Free energy of the lattice gas on the dual martini lattice with two types of bond

The infinite dual martini lattice has sites A and B in each cell (x,y). With a bare letter meaning cell 0, the bonds of type 1 are the translates of A–A(1,0), A–A(0,1) and A–A(1,−1); those of type 2 are the translates of A–B, A–B(−1,0) and A–B(0,−1). Each site holds n = 0 or 1 particles. The Boltzmann weight has a factor (1/10)^(nᵢnⱼ) for each bond of type 1, (6/5)^(nᵢnⱼ) for each bond of type 2 and 2^nᵢ for each site. Z sums these weights on a box of N sites with free boundaries. Bound p = lim (ln Z)/N, which is −βf per site.

Bounds are rounded outwards (lower ones down, upper ones up). Gaps and percentages come from the printed numbers.

Label sublattices by x − y mod 3, and give the states 0, 1 independent probabilities (42/43, 1/43) on A₀ and A₁; (5/16, 11/16) on A₂; (3/10, 7/10) on B. By Gibbs–Bogoliubov, p is at least any state's entropy plus its mean log weight, here 0.44576 + 0.01626 ln(1/10) + 0.25690 ln(6/5) + 0.47234 ln 2, so p ≥ 0.7825.

Order the sites by y, then x, then letter, and write the weight as a product of one factor W per site, which depends on that site and on a few earlier ones, its shield. Summing over the last site turns its W into a number R(shield), and so on backwards, so each site multiplies Z by between min R and max R. Moving a positive factor from some sites in one W to their translates in another leaves p unchanged, and can make R more even. Each site is numbered 0, and its shield 1, 2, … is the first k of its list, but always includes those before the semicolon, with which it interacts.
A: B(−1,0), A(−1,0), A(1,−1), B(0,−1), A(0,−1); A(2,−1), A(3,−1), A(−2,0), A(4,−1), A(−3,0), B(1,−1)
B: A; A(2,−1), A(1,−1), A(3,−1), A(−1,0), A(4,−1), A(−2,0), B(1,−1), A(5,−1), A(−3,0), B(2,−1)

With nothing moved, only the sites that interact with site 0 matter.
A: W = (1/10)^(n₀n₂ + n₀n₃ + n₀n₅) · (6/5)^(n₀n₁ + n₀n₄) · 2^n₀. The 32 sums run from R(01101) = 1 + 0.002 = 1.002 to R(10010) = 1 + 2.880 = 3.880.
B: W = (6/5)^(n₀n₁) · 2^n₀, so R(0) = 1 + 2 = 3, R(1) = 1 + 12/5 = 17/5.
Hence, rounding outwards, 1.002 × 3 ≤ e^(2p) ≤ 3.880 × 17/5, and 0.550 ≤ p ≤ 1.290.

At k = 1, move factors from 2 of A to 0 of A; 3 of A to 0 of A; 5 of A to 0 of A; 1 of B to 0 of A; 2,5 of A to 0,3 of A and 3,5 of A to 0,2 of A.
A: W = (1/10)^(n₀n₂ + n₀n₃ + n₀n₅) · (6/5)^(n₀n₁ + n₀n₄) · 2^n₀ · (8/11)^(2n₀ − n₂ − n₃) · (5/9)^(n₀ − n₅) · (17/15)^n₀ · (3/2)^(n₀n₂ + n₀n₃ − n₂n₅ − n₃n₅). The 32 sums run from R(00100) = 1.375 + 0.137 = 1.512 to R(10011) = 1.800 + 0.173 = 1.973.
B: W = (6/5)^(n₀n₁) · 2^n₀ · (15/17)^n₁, and R = 1 + 2 = 3 always.
Hence, rounding outwards, 1.512 × 3 ≤ e^(2p) ≤ 1.973 × 3, and 0.756 ≤ p ≤ 0.890.

Next, arbitrary moved factors are optimized for each side separately, the lower one by a local search. The upper bound is then the Markov entropy decomposition, which replaces the entropy per site by that of a site given its shield. Gaps are relative to Δ = p − 0.2446, the gain over uniformly random states, which is 0.591 at the midpoint of the best bounds.
k | shield states | p ≥ | p ≤ | gap/Δ | time
1 | 34 | 0.820 | 0.873 | 9.0% | 0.05 s
2 | 36 | 0.821 | 0.873 | 8.8% | 0.05 s
3 | 40 | 0.822 | 0.870 | 8.1% | 0.08 s
4 | 48 | 0.822 | 0.870 | 8.1% | 0.07 s
5 | 64 | 0.822 | 0.870 | 8.1% | 0.1 s
7 | 256 | 0.825 | 0.847 | 3.7% | 0.2 s
9 | 1,024 | 0.8329 | 0.8426 | 1.6% | 1 s
11 | 4,096 | 0.8329 | 0.8385 | 0.95% | 20 s

The Bethe approximation, 0.8553, lies 2.8% of Δ above the best upper bound. At k = 7, the upper bound is 1.290 with nothing moved, 0.982 with one-site factors, 0.848 with pairs and 0.847 with triples, as with all factors.

The local distribution that attains the k = 11 upper bound has, uncertified, ⟨nᵢnⱼ⟩ = 0.015 on type 1, ⟨nᵢnⱼ⟩ = 0.172 on type 2 and ⟨nᵢ⟩ = 0.465, against 0.011, 0.171 and 0.472 in the product state. With the weight 2^(nᵢ) changed to w^(nᵢ), w = 5/3 gives p ≤ 0.7561 and w = 12/5 gives p ≤ 0.9254. As p is convex in ln w, with slope ⟨nᵢ⟩, chords to p ≥ 0.8329 prove 0.421 ≤ ⟨nᵢ⟩ ≤ 0.508, averaged over sites.